Frustrating spins 5/2 on a doubly bridged pair of triangles

All 6 sites have spin s = 5/2. H = Σ J Sᵢ·Sⱼ over 8 bonds:
J = 2 on 1–2, 1–3, 4–6, 5–6
J = −1 on 2–5, 3–4
J = x on 2–3, 4–5
As x rises from 0, bound the first point x* at which the ground state's total spin changes.

Bounds are rounded outwards (lower ones down, upper ones up), and the intercepts and slopes of the states' lines are rounded up. Percentages come from the printed bounds.

Write H = A + xB. For x ≤ 0, Lieb–Mattis applies to the sublattices {1,6} and {2,3,4,5}, of spins 2×5/2 = 5 and 4×5/2 = 10, so S = 5. Let E be the lowest energy with S = 5, and F that of the other 15 sectors. Certified diagonalization (0.6 s) gives, at x = 0:
S | multiplets | energy ≥ | slope ⟨B⟩ ≤
1 | 315 | −51.119 | 4.906
2 | 475 | −55.455 | 0.316
3 | 575 | −60.452 | 3.688
4 | 609 | −65.507 | 7.500
5 | 581 | −70.670 | 12.500
6 | 505 | −64.197 | 12.500
7 | 405 | −56.822 | 12.500
8 | 300 | −48.428 | 12.500
The 8 sectors left out have energy ≥ −48.842.

Split B into solvable pieces:
  S₂·S₃ ≥ −(5/2)×(5/2 + 1) = −8.75; likewise S₄·S₅
So B ≥ −2×8.75 = −17.5. By Weyl, F ≥ −65.507 − 17.5x while E's state at x = 0 gives E ≤ −70.669 + 12.5x, so x* ≥ 5.162/30 ≥ 0.172.

E and F are concave, so they lie above their chords and below their states' lines ⟨A⟩ + x⟨B⟩. The spin holds while one of E's lines is under F's chords, and has changed once one of F's lines is under E's chords. A coarse scan first finds the spin changed at x = 1.5, so start there.
x = 1.5: E ≥ −51.921 with line −70.667 + 12.499x, and F ≥ −57.038 (S = 1) with line −49.728 − 4.872x.
  −70.669 + 12.5x minus F's chord is −5.162 at 0 and 5.119 at 1.5, so x* ≥ 1.5×5.162/10.281 ≥ 0.75.
  S = 4's line from x = 0, −65.506 + 7.5x, minus E's chord is 5.164 at 0 and −2.335 at 1.5, so x* ≤ 1.5×5.164/7.499 ≤ 1.04.
x = 0.9: E ≥ −59.42 with line −70.669 + 12.5x, and F ≥ −58.758 (S = 4) with line −65.505 + 7.498x.
  [0, 0.9] is safe: at worst, at 0.9, −59.419 < −58.758.
  −70.669 + 12.5x minus F's chord is −0.661 at 0.9 and 5.119 at 1.5, so x* ≥ 0.9 + 0.6×0.661/5.78 ≥ 0.968.
  −65.505 + 7.498x minus E's chord is 0.6632 at 0.9 and −2.337 at 1.5, so x* ≤ 0.9 + 0.6×0.6632/3.0002 ≤ 1.033.
x = 1.05: E ≥ −57.545 with line −70.669 + 12.5x, and F ≥ −57.633 (S = 4) with line −65.505 + 7.498x.
  −70.669 + 12.5x minus F's chord is −0.661 at 0.9 and 0.089 at 1.05, so x* ≥ 0.9 + 0.15×0.661/0.75 ≥ 1.0322.
  −65.505 + 7.498x minus E's chord is 0.6632 at 0.9 and −0.0871 at 1.05, so x* ≤ 0.9 + 0.15×0.6632/0.7503 ≤ 1.0326.

So 1.0322 ≤ x* ≤ 1.0326. The width is 0.039% of the lower end, and Weyl's bound reached 17% of that end. To first order in x, S = 4 would cross at (−65.507 + 70.67)/(12.5 − 7.5) ≈ 1.03. Classical spins start to cant near 1.00. Further diagonalization finds a ground state with S = 4 at x = 1.04; S = 1 at x = 1.5; S = 0 at x = 2; S = 1 at x = 3; S = 3 at x = 5; S = 0 at x = 10.